Choosing N-representability conditions beyond P, Q and G: 7 electrons in 6 orbitals of the methyleneamidogen radical

The methyleneamidogen radical (CH₂N, SMILES C=[N]). It lies in the yz plane. Bond lengths in Å: C–N 1.21; C–H3 1.10. We keep 7 electrons in 6 localized ROHF/6-31G orbitals of the doublet, and freeze the other 8. Filled in the mean field: 1 = σ(C–H3), 2 = sp(N), 3 = πx(C–N). Half filled: 4 = py(N). Empty: 5 = πx*(C–N), 6 = σ*(C–H3).

H = Σ h_pq E_pq + ½ Σ (pq|rs)(E_pq E_rs − δ_qr E_ps), where E_pq = a_p†a_q + b_p†b_q, and a and b annihilate up and down electrons. Our bounds are for this finite model, defined by these rounded integrals, with h_pq = h_qp, (pq|rs) = (qp|rs) = (rs|pq) and all others zero. Repulsion integrals under 5 were replaced by their mean field. All energies are in millihartree.
h11 = −2993, h22 = −3411, h33 = −3089, h44 = −3133, h55 = −2849, h66 = −2075, h12 = 25, h14 = 181, h16 = −261, h24 = 17, h26 = −16, h35 = 292, h46 = −146
(11|11) = 669, (11|22) = 266, (11|33) = 384, (11|44) = 322, (11|55) = 417, (11|66) = 626, (22|22) = 768, (22|33) = 472, (22|44) = 608, (22|55) = 497, (22|66) = 272, (33|33) = 500, (33|44) = 473, (33|55) = 512, (33|66) = 380, (44|44) = 626, (44|55) = 486, (44|66) = 324, (55|55) = 547, (55|66) = 414, (66|66) = 632
(13|13) = 19, (14|14) = 28, (15|15) = 27, (16|16) = 150, (23|23) = 45, (24|24) = 89, (25|25) = 59, (26|26) = 7, (34|34) = 18, (35|35) = 160, (36|36) = 12, (45|45) = 17, (46|46) = 29, (56|56) = 19
(11|12) = −5, (11|14) = 62, (11|16) = 21, (11|24) = −9, (11|26) = −10, (11|35) = 99, (11|46) = −42, (22|14) = −65, (22|16) = 30, (22|26) = 17, (22|35) = −180, (22|46) = 79, (33|14) = −31, (33|16) = 75, (33|26) = 5, (33|35) = −36, (33|46) = 34, (44|14) = −62, (44|16) = 30, (44|26) = 10, (44|35) = −131, (44|46) = 68, (55|12) = −5, (55|14) = −27, (55|16) = 89, (55|26) = 5, (55|35) = −27, (55|46) = 37, (66|14) = 57, (66|24) = −5, (66|26) = −8, (66|35) = 93, (66|46) = −46
(12|24) = −12, (13|15) = 21, (13|36) = 12, (13|56) = 16, (14|16) = −25, (14|35) = 36, (14|46) = −25, (15|25) = −8, (15|36) = 16, (15|56) = 19, (16|35) = 40, (16|46) = 33, (23|25) = −49, (24|26) = 21, (26|35) = −7, (34|45) = −16, (35|46) = −36, (36|56) = 14

How cheaply can we bound the energy E of the lowest doublet to within 2? The variational 2-RDM (two-electron reduced density matrix) lower bound, or bootstrap, is a semidefinite program. Its unknowns are the one- and two-body moments (expectation values), and it minimizes ⟨H⟩ under conditions that the true state meets. The moments that it finds, the minimizer, need not be those of any state. They can be taken real, and averaged over spin rotations and the changes of orbitals' signs that leave H unchanged. For an open shell, averaging over rotations makes the program smaller but the bound weaker. We start with the sum rules ⟨N⟩ = 7, ⟨E_pq N⟩ = 7⟨E_pq⟩ and ⟨S²⟩ = ¾, and with ⟨O†O⟩ ≥ 0 for every O that removes two electrons (the P condition), adds two (Q) or moves one (G). At each step we try further conditions, going on to larger ones, up to a limit, if none gains much. We shortlist them by their results, and from that list keep the cheapest that meets the target, or else the cheapest that gains at least half as much as the best.

For orbital 1, say, α1 = a1†a1, β1 = b1†b1, α1′ = 1 − α1, n1 = E11, m1 = 2 − n1, q1 = n1 − 1, S1 is its spin, and z1, s1 and d1 project on zero, single and double occupation. A configuration lists the number of electrons in each orbital. The upper bound comes from a truncated configuration-interaction (CI) trial state, here CISD (up to two electrons moved from 222100), at −13208.44. Its main configurations, with their weights rounded down, are 222100 94.1%, 220120 3.5%, 221110 0.70%, 022102 0.62%, 121111 0.20%, 122101 0.16%. We build several such states with the help of full CI, which is affordable here, and pick one with a small error. Full CI also guides the search, by showing how much is left to gain. Numbers are computed in floating point unless they are called proved. Proved bounds are rounded outwards. Unproved energies and gains can be off by 1 in their last digit, as we round them so that they add up. Working uses the printed numbers, an expectation value given without working uses the unrounded moments, and a 0 may be a small number rounded.

Step 1. P, Q and G give −13222.30, which leaves a gap of 13.86. We show a few of the moments, rounded, in units of 10⁻³. We mostly pick ones that differ a lot from the trial state's, or that a test below depends on.
moment | meaning | trial state | minimizer
n5 | electrons in πx*(C–N) | 86 | 102
m1n6 | holes in σ(C–H3) times electrons in σ*(C–H3) | 31 | 51
m3n5 | holes in πx(C–N) times electrons in πx*(C–N) | 153 | 181
S4·S5 | spin correlation of py(N) and πx*(C–N) | −4 | 2
S4·S6 | spin correlation of py(N) and σ*(C–H3) | −1 | −3
E61² | a pair from σ(C–H3) to σ*(C–H3) | −154 | −194
E43E54 | electrons from πx(C–N) to py(N) and from py(N) to πx*(C–N) | 110 | 157
Against the trial state, the minimizer changes the terms of H that move no electrons by +16.6. Among the others, it saves most on moving a pair from σ(C–H3) to σ*(C–H3) (−6.0), then two electrons from πx(C–N) and py(N) to πx*(C–N) and σ*(C–H3) (−5.0), then an electron from πx(C–N) to πx*(C–N) (−4.0).

To find the numbered tests, we scan thousands of simple inequalities at the minimizer, and pick a few that it breaks, favouring short ones with a large estimated gain. For contrast, we sometimes add one that it meets.

(1) An odd number of electrons in σ(C–H3), py(N) and σ*(C–H3) leaves a net spin. With Y = m1 − q4 − n6 and T = S1 + S4 + S6, Y + 2Tz is odd, so its square is at least 1, and averaging over rotations gives 3Y² + 4T² ≥ 3.
⟨Y²⟩ = ⟨1 + m1 + n6 + 2 z1 − s4 + 2 d6 − 2 m1q4 − 2 m1n6 + 2 q4n6⟩ = 1000 + 29 + 28 + 2(13) − 992 + 2(12) − 2(4) − 2(51) + 2(−1) = 3
⟨T²⟩ = ⟨¾ s1 + ¾ s4 + ¾ s6 + 2 S1·S4 + 2 S1·S6 + 2 S4·S6⟩ = ¾(4) + ¾(992) + ¾(3) + 2(−3) + 2(−1) + 2(−3) ≈ 735
⟨3Y² + 4T² − 3⟩ = 3(3) + 4(735) − 3000 = −51, which is impossible. The trial state gives 14.7. Mixing in 51/65.7 ≈ 78% of the trial state would repair it, so alone it can close at most that much of the gap.

Erdahl's T2 condition is ⟨O†O + OO†⟩ ≥ 0 for any sum O of products of a creator followed by two annihilators. The three-body terms cancel.
(2) This tests the amplitude for moving an electron from πx(C–N) to πx*(C–N) with the T2 operators u = a4†a3a5, v = b4†a3b3 and w = b4†a5b5, writing (u,v) for ⟨u†v + vu†⟩.
(u,u) = ⟨α3α4′α5 + α3′α4α5′⟩ = ⟨¼ m3 + ¼ n5 + ¼ m3q4 − ¼ m3n5 − ¼ q4n5 − ⅓ S3·S4 + ⅓ S3·S5 − ⅓ S4·S5⟩ = ¼(97) + ¼(102) + ¼(1) − ¼(181) − ¼(6) − ⅓(3) + ⅓(−6) − ⅓(2) ≈ −0.4, which is already impossible
(v,v) = ⟨α3β3β4′ + α3′β3′β4⟩ = ⟨½ − ½ m3 − ½ q4 + z3 + ½ m3q4⟩ = 500 − ½(97) − ½(4) + 40 + ½(1) = 490
(w,w) = ⟨β4′α5β5 + β4α5′β5′⟩ = ⟨½ + ½ q4 − ½ n5 + d5 − ½ q4n5⟩ = 500 + ½(4) − ½(102) + 44 − ½(6) = 492
(u,v) = ⟨a5†b4†b3a4⟩ = ⟨⅙ E53 + ⅙ E53q4 + ⅓ E43E54⟩ = ⅙(16) + ⅙(7) + ⅓(157) ≈ 56
(u,w) = ⟨−a4†b5†b4a3⟩ = ⟨−⅙ E53 − ⅙ E53q4 − ⅓ E43E54⟩ = −⅙(16) − ⅙(7) − ⅓(157) ≈ −56
(v,w) = ⟨a5†b5†b3a3⟩ = ⟨½ E53²⟩ = ½(−380) = −190
For O = 15u − v + w, (O,O) = 225(−0.4) + 490 + 492 − 30(56) + 30(−56) − 2(−190) = −2088, which is impossible. The trial state gives 307.

T1 is like T2, but for products of three annihilators. Braces limit O to some orbitals. Three sets in braces give the orbitals for each of O's three factors. Doublet or quartet limits O to that spin. We can ask that a few orbitals have a positive reduced density matrix, with only the electron numbers and spins that the other orbitals can complete. Its higher moments are new unknowns, shared with any other condition on those orbitals.
A condition's cost is its number of Lagrange multipliers: one for an equation or inequality, and r(r + 1)/2 for each spin block with r rows, which makes 2034 for P, Q and G. Its least eigenvalue is that of its matrix at the current minimizer, in the moments' units, with a row for each distinct product of operators. Its gain is the rise in the bound when we add it and solve again. A density matrix has a row for each allowed state. Higher moments are chosen to make the least eigenvalue as large as possible, even where kept conditions share them.
To search for good orbitals for a type of condition, we estimate the gains of many choices, solve with up to three of the most promising, and list the best. Other candidates may just take the orbitals of a numbered test. In all we solve with 17 conditions, and list 8.
condition | cost | least eigenvalue | gain
(1) alone | 1 | – | 0.41
(2) alone | 1 | – | 1.66
(2) with any coefficients | 6 | −9.7 | 1.67
quartet T2 on {1,4,6} | 45 | −3.7 | 1.09
doublet T1 on {3,5}{3,5}{1,4,6} | 78 | −15 | 2.24
density matrix of {1,4,6} | 104 | −0.34 | 2.89
T1 on {1,3,4,5} | 220 | −14 | 1.75
doublet T2 on {1,3,5}†{3,4}{4,5} | 231 | −19 | 2.19
We keep (2) alone, and the gap falls to 12.20.

Step 2. The unit is now 10⁻⁴.
moment | meaning | trial state | minimizer
d6 | σ*(C–H3) doubly occupied | 69 | 118
m1n5 | holes in σ(C–H3) times electrons in πx*(C–N) | 45 | 262
S2·S4 | spin correlation of sp(N) and py(N) | 0 | 9
S3·S5 | spin correlation of πx(C–N) and πx*(C–N) | −6 | −75
E53E64 | electrons from πx(C–N) to πx*(C–N) and from py(N) to σ*(C–H3) | 425 | 1151

(3) While sp(N) holds one electron, the other orbitals have spin 0 or 1, to make ½ in all. Then S2·S = ½(S² + S2² − (S − S2)²) is ¾ or −¼. So S2·S ≤ ¾ s2.
⟨S2·S⟩ = ⟨¾ s2 + S1·S2 + S2·S3 + S2·S4 + S2·S5 + S2·S6⟩ = ¾(5) + 2 + 5 + 9 + 2 + 2 = 23.75
⟨¾ s2 − S2·S⟩ = ¾(5) − 23.75 = −20, which is impossible. The trial state gives 1.3.

(4) W = S4·S6 − 2 S3·S6 vanishes unless σ*(C–H3) has an unpaired electron. If only orbital 4 has one too, W ≥ −¾, and if only 3 has, W ≥ −½. If both have, W is −¼ in the quartet and ¼ ± ½√7 in the doublets. So, rounding down, W ≥ −(9/8) s6.
⟨(9/8) s6 + S4·S6 − 2 S3·S6⟩ = (9/8)(37) + (−43) − 2(22) ≈ −45, which is impossible. The trial state gives 54.

We solve with 20 conditions, and list 10.
condition | cost | least eigenvalue | gain
(3) alone | 1 | – | 0.14
(3) for every choice of orbitals | 6 | – | 0.14
density matrix of {3,6} | 15 | −6.5 | 0.07
quartet T2 on {1,4,6} | 45 | −38 | 1.05
density matrix of {1,4,6} | 104 | −4.4 | 3.01
density matrix of {3,4,6} | 104 | −3.3 | 0.29
(4) for every choice of orbitals | 120 | – | 0.20
doublet T1 on {1,6}{3,5}{1,4,6} | 136 | −68 | 3.56
T1 on {1,3,5,6} | 220 | −52 | 2.42
T2 on {1,3,4,5,6}†{1}{4,6} | 265 | −32 | 1.31
We keep the density matrix of {1,4,6}, and the gap falls to 9.19.

Step 3.
moment | meaning | trial state | minimizer
z1 | σ(C–H3) empty | 69 | 107
m1n5 | holes in σ(C–H3) times electrons in πx*(C–N) | 45 | 235
n5n6 | electrons in πx*(C–N) times electrons in σ*(C–H3) | 30 | 213
E61² | a pair from σ(C–H3) to σ*(C–H3) | −1537 | −1877
E53E14 | electrons from πx(C–N) to πx*(C–N) and from py(N) to σ(C–H3) | 114 | 234

(5) This tests the amplitude for moving two electrons from σ(C–H3) and πx*(C–N) to πx(C–N) and σ*(C–H3) with the T2 operators u = b1†a1b5, v = b1†a3b6, w = b1†b3a4 and x = b4†a1b3.
(u,u) = ⟨α1β1′β5 + α1′β1β5′⟩ = ⟨½ m1 − z1 − ⅔ S1·S5⟩ = 16
(v,v) = ⟨β1′α3β6 + β1α3′β6′⟩ = ⟨½ m3 − ¼ m1m3 + ¼ m1n6 − ¼ m3n6 + ⅓ S1·S3 − ⅓ S1·S6 − ⅓ S3·S6⟩ = 484
(w,w) = ⟨β1′β3α4 + β1β3′α4′⟩ = ⟨¼ m1 + ¼ m3 − ¼ m1m3 + ¼ m1q4 − ¼ m3q4 − ⅓ S1·S3 + ⅓ S1·S4 − ⅓ S3·S4⟩ = 257
(x,x) = ⟨α1β3β4′ + α1′β3′β4⟩ = ⟨½ − ¼ m1 − ¼ m3 − ½ q4 + ¼ m1m3 + ¼ m1q4 + ¼ m3q4 − ⅓ S1·S3 + ⅓ S1·S4 − ⅓ S3·S4⟩ = 4747
(u,v) = ⟨a3†b6†b5a1⟩ = ⟨⅓ E31E65 + ⅙ E61E35⟩ = −106
(u,w) = ⟨−a1†b5†b3a4⟩ = ⟨−⅙ E13E54 − ⅓ E53E14⟩ = −60
(u,x) = ⟨−b4†b5†b3b1⟩ = ⟨−⅙ E41E53 + ⅙ E51E43⟩ = 210
(v,w) = ⟨−a3†b6†b3a4⟩ = ⟨⅙ E64m3 − ⅓ E63E34⟩ = 18
(v,x) = 0
(w,x) = ⟨a4†b4†b1a1⟩ = ⟨½ E41²⟩ = 6
For O = 19u + 4v + 4w − x, (O,O) = 361(16) + 16(484) + 16(257) + 4747 + 152(−106) + 152(−60) − 38(210) + 32(18) − 8(0) − 8(6) = −10305, which is impossible. The trial state gives 7536. So alone it can close at most 10305/17841 ≈ 58% of the gap.

We solve with 17 conditions, and list 7.
condition | cost | least eigenvalue | gain
(5) alone | 1 | – | 0.31
(5) with any coefficients | 10 | −27 | 0.33
density matrix of {2,4} | 15 | −2.8 | 0.03
quartet T2 on {1,3,4} | 45 | −18 | 0.03
doublet T2 on {3,5}†{1,4,6}{1,4,6} | 171 | −47 | 1.47
doublet T1 on {3,5}{1,4,6}{1,4,6} | 171 | −57 | 2.47
T1 on {1,3,5,6} | 220 | −44 | 1.27
We keep doublet T1 on {3,5}{1,4,6}{1,4,6}, and the gap falls to 6.72.

Step 4.
moment | meaning | trial state | minimizer
q4 | excess electrons in py(N) | 10 | 94
s4 | py(N) singly occupied | 9953 | 9844
m1n6 | holes in σ(C–H3) times electrons in σ*(C–H3) | 307 | 400
S2·S4 | spin correlation of sp(N) and py(N) | 0 | 18
E61² | a pair from σ(C–H3) to σ*(C–H3) | −1537 | −1746
Against the trial state, the minimizer changes the terms of H that move no electrons by +11.7. Among the others, it saves most on moving a pair from σ(C–H3) to σ*(C–H3) (−3.1), then an electron from πx(C–N) to πx*(C–N) (−2.9), then a pair from sp(N) to πx*(C–N) (−2.3).

(6) X = m1 + n5 − m3 − n6 takes integer values, so X² ≥ X.
⟨X⟩ = ⟨m1 + n5 − m3 − n6⟩ = 252 + 947 − 913 − 238 = 48
⟨X²⟩ = ⟨m1 + m3 + n5 + n6 + 2 z1 + 2 z3 + 2 d5 + 2 d6 − 2 m1m3 + 2 m1n5 − 2 m1n6 − 2 m3n5 + 2 m3n6 − 2 n5n6⟩ = 252 + 913 + 947 + 238 + 2(95) + 2(376) + 2(413) + 2(90) − 2(135) + 2(175) − 2(400) − 2(1652) + 2(98) − 2(193) = 84
⟨½X(X − 1)⟩ = ½(84) − ½(48) = 18, so it holds. The trial state gives 53.

(7) An odd number of electrons in sp(N) and py(N) leaves a net spin. With Y = 2 m1 + m2 − q4 − 2 n6 and T = S2 − S4, Y + 2Tz is odd, so 3Y² + 4T² ≥ 3.
⟨Y²⟩ = ⟨1 + 4 m1 + m2 + 4 n6 + 8 z1 + 2 z2 − s4 + 8 d6 + 4 m1m2 − 4 m1q4 − 8 m1n6 − 2 m2q4 − 4 m2n6 + 4 q4n6⟩ = 10000 + 4(252) + 114 + 4(238) + 8(95) + 2(50) − 9844 + 8(90) + 4(44) − 4(45) − 8(400) − 2(35) − 4(100) + 4(−12) = 88
⟨T²⟩ = ⟨¾ s2 + ¾ s4 − 2 S2·S4⟩ = ¾(13) + ¾(9844) − 2(18) ≈ 7357
⟨3Y² + 4T² − 3⟩ = 3(88) + 4(7357) − 30000 = −308, which is impossible. The trial state gives 317. So alone it can close at most 308/625 ≈ 49% of the gap.

(8) The spin of py(N) can couple to sp(N) only while that holds one electron, and S2·S4 is −¾ in a singlet and ¼ in a triplet. So S2·S4 ≤ ¼ s2.
⟨¼ s2 − S2·S4⟩ = ¼(13) − 18 = −14.75, which is impossible. The trial state gives 0.4.

T2′ extends T2 by letting each of its two squares add its own single annihilators, on any of the same orbitals, to O.
We solve with 34 conditions, and list 12. From a long list like this one we also drop some at random, but never the best of all.
condition | cost | least eigenvalue | gain
(7) alone | 1 | – | 0.12
(8) alone | 1 | – | 0.12
density matrix of {2,4} | 15 | −7.4 | 0.12
T2 on {3,5}†{4}{3,5} | 46 | −69 | 0.52
density matrix of {3,4,5} | 104 | −6.3 | 0.69
quartet T2 on {1,2,3,5}†{1,5,6}{3,5,6} | 300 | −22 | 0.42
density matrices of {1,2,4}, {2,3,4}, {2,4,6} and {3,4,5} | 416 | −6.3 | 1.15
T2 on {3,5}†{1,4}{1,3,4,5,6} | 633 | −76 | 0.80
T1 on {1,2,3,4,5} | 875 | −67 | 1.14
quartet T2 on {1,3,4,5,6} | 1275 | −33 | 0.82
all of T1 | 2695 | −75 | 2.29
T2′ on {1,3,5}†{1,4,6}{1,3,4,5,6} | 3079 | −102 | 1.61
The last addition has raised the gain of the density matrix of {2,4} from 0.03 to 0.12. We keep the density matrices of {1,2,4}, {2,3,4}, {2,4,6} and {3,4,5}, and the gap falls to 5.57.

Step 5.
moment | meaning | trial state | minimizer
m2 | holes in sp(N) | 36 | 98
n5n6 | electrons in πx*(C–N) times electrons in σ*(C–H3) | 30 | 184
E61² | a pair from σ(C–H3) to σ*(C–H3) | −1537 | −1720
E13E65 | electrons from πx(C–N) to σ(C–H3) and from πx*(C–N) to σ*(C–H3) | −17 | −82
E51E63 | electrons from σ(C–H3) to πx*(C–N) and from πx(C–N) to σ*(C–H3) | −306 | −456

(9) This tests the amplitude for moving two electrons from πx(C–N) and πx*(C–N) to σ(C–H3) and σ*(C–H3) with the T2 operators u = b5†a1a6, v = b6†a3a6, w = b3†a1a4 and x = b6†a4a5.
(u,u) = ⟨α1β5′α6 + α1′β5α6′⟩ = ⟨½ n6 + ¼ m1n5 − ¼ m1n6 − ¼ n5n6 + ⅓ S1·S5 + ⅓ S1·S6 + ⅓ S5·S6⟩ = 11
(v,v) = ⟨α3α6β6′ + α3′α6′β6⟩ = ⟨½ n6 − d6 + ⅔ S3·S6⟩ = 33
(w,w) = ⟨α1β3′α4 + α1′β3α4′⟩ = ⟨¼ m1 + ¼ m3 − ¼ m1m3 − ¼ m1q4 + ¼ m3q4 + ⅓ S1·S3 + ⅓ S1·S4 + ⅓ S3·S4⟩ = 233
(x,x) = ⟨α4α5β6′ + α4′α5′β6⟩ = ⟨¼ n5 + ¼ n6 + ¼ q4n5 − ¼ q4n6 − ¼ n5n6 + ⅓ S4·S5 + ⅓ S4·S6 + ⅓ S5·S6⟩ = 237
(u,v) = ⟨−a1†b6†b5a3⟩ = ⟨−⅓ E13E65 − ⅙ E63E15⟩ = 24
(u,w) = ⟨−a4†b5†b3a6⟩ = ⟨−⅙ E43E56 − ⅓ E53E46⟩ = 41
(u,x) = 0
(v,w) = 0
(v,x) = ⟨a4†a5†a6a3⟩ = ⟨⅙ E43E56 − ⅙ E53E46⟩ = 35
(w,x) = ⟨a1†b6†b3a5⟩ = ⟨⅙ E13E65 + ⅓ E63E15⟩ = −6
For O = 11u − 7v − 2w + x, (O,O) = 121(11) + 49(33) + 4(233) + 237 − 154(24) − 44(41) + 22(0) + 28(0) − 14(35) − 4(−6) = −1849, which is impossible. The trial state gives 2506. So alone it can close at most 1849/4355 ≈ 42% of the gap.

We solve with 8 conditions, and list 5.
condition | cost | least eigenvalue | gain
(9) alone | 1 | – | 0.07
T2 on {3,5,6}†{4,6}{1,3,5} | 837 | −13 | 0.14
density matrix of {1,2,3,5} | 846 | −1.1 | 1.18
quartet T2 on {1,2,3,5,6} | 1275 | −27 | 0.33
all of T1 | 2695 | −38 | 1.63
We keep the density matrix of {1,2,3,5}, and the gap falls to 4.39.

Step 6.
moment | meaning | trial state | minimizer
s4 | py(N) singly occupied | 9953 | 9895
m1n5 | holes in σ(C–H3) times electrons in πx*(C–N) | 45 | 143
n5n6 | electrons in πx*(C–N) times electrons in σ*(C–H3) | 30 | 138
E61² | a pair from σ(C–H3) to σ*(C–H3) | −1537 | −1706
E53E64 | electrons from πx(C–N) to πx*(C–N) and from py(N) to σ*(C–H3) | 425 | 625

We solve with 11 conditions, and list 7.
condition | cost | least eigenvalue | gain
density matrix of {1,4,5,6} | 846 | −0.94 | 0.76
T1 on {1,3,4,5,6} | 875 | −21 | 0.32
density matrices of {1,3,5,6} and {1,4,5,6} | 1692 | −0.95 | 1.20
doublet T2 on {1,3,5}†{1,3,4,6}{1,4,5,6} | 2415 | −35 | 0.52
doublet T1 | 2485 | −25 | 0.69
all of T1 | 2695 | −25 | 0.69
T2′ on {1,3,4,5}†{1,4,5,6}{1,3,4,5,6} | 6491 | −64 | 0.84
We keep the density matrix of {1,4,5,6}, and the gap falls to 3.63.

Step 7.
moment | meaning | trial state | minimizer
m1 | holes in σ(C–H3) | 203 | 247
n5 | electrons in πx*(C–N) | 860 | 937
s4 | py(N) singly occupied | 9953 | 9921
E53² | a pair from πx(C–N) to πx*(C–N) | −3650 | −3735
E61² | a pair from σ(C–H3) to σ*(C–H3) | −1537 | −1708
Against the trial state, the minimizer changes the terms of H that move no electrons by +7.7. Among the others, it saves most on moving a pair from σ(C–H3) to σ*(C–H3) (−2.6), then a pair from πx(C–N) to πx*(C–N) (−1.4), then an electron from πx(C–N) to πx*(C–N) (−1.2).

condition | cost | least eigenvalue | gain
density matrices of {1,2,6}, {1,3,4}, {1,3,6} and {2,3,6} | 416 | −0.02 | 0.01
density matrices of {1,3,5,6} and {1,4,5,6} | 1692 | −0.22 | 0.44
doublet T1 | 2485 | −19 | 0.29
all of T1 | 2695 | −19 | 0.29
quartet T2 | 4095 | −7.8 | 0.06
all of T2 | 27531 | −27 | 0.73
We keep the density matrices of {1,3,5,6} and {1,4,5,6}, and the gap falls to 3.19.

Step 8.
moment | meaning | trial state | minimizer
m2 | holes in sp(N) | 36 | 66
n5 | electrons in πx*(C–N) | 860 | 932
s4 | py(N) singly occupied | 9953 | 9923
E53² | a pair from πx(C–N) to πx*(C–N) | −3650 | −3725
E61² | a pair from σ(C–H3) to σ*(C–H3) | −1537 | −1690

condition | cost | least eigenvalue | gain
all of T1 | 2695 | −17 | 0.16
quartet T2 | 4095 | −9.7 | 0.02
T2 on {1,3,4,5,6}†{1,2,3,4,5,6}{1,2,3,4,5,6} | 19140 | −21 | 0.35
all of T2 | 27531 | −25 | 0.59
We keep T2 on {1,3,4,5,6}†{1,2,3,4,5,6}{1,2,3,4,5,6}, and the gap falls to 2.84.

We stop here, as the conditions have grown too costly.

These eight additions cost 23216, and fall short of the target. Leaving out each addition in turn would lose 0.00, 0.00, 0.01, 0.23, 0.28, 0.00, 0.33 and 0.35. For comparison, P, Q and G would leave 4.51 with all of T1 at a cost of 2695, or 1.95 with all of T2′ at a cost of 30201.

For the member of the multiplet with Sz = S, which S₊ annihilates, instead of the average over rotations, P, Q and G alone would cost 5772 and leave an energy gap of 6.38.

For the conditions that we kept, the Lagrange multipliers write H as a constant plus terms with nonnegative expectation values (a sum-of-squares certificate, too long to print). Rounding them and the trial state, checking in exact arithmetic and rounding the result outwards proves −13211.28 ≤ E ≤ −13208.44.
Evaluating the certificate in the trial state shows where the remaining gap is, rounded so as to add up: 0.16 in P, 0.20 in Q, 0.83 in G, 0.01 in the density matrix of {1,4,6}, 0.07 in doublet T1 on {3,5}{1,4,6}{1,4,6}, 0.07 in the density matrices of {1,2,4}, {2,3,4}, {2,4,6} and {3,4,5}, 0.12 in the density matrix of {1,2,3,5}, 0.27 in the density matrix of {1,4,5,6}, 0.60 in the density matrices of {1,3,5,6} and {1,4,5,6} and 0.51 in T2 on {1,3,4,5,6}†{1,2,3,4,5,6}{1,2,3,4,5,6}. The other condition has under 0.01. Full CI gives −13209.90, so 1.46 of the gap is the trial state's own error.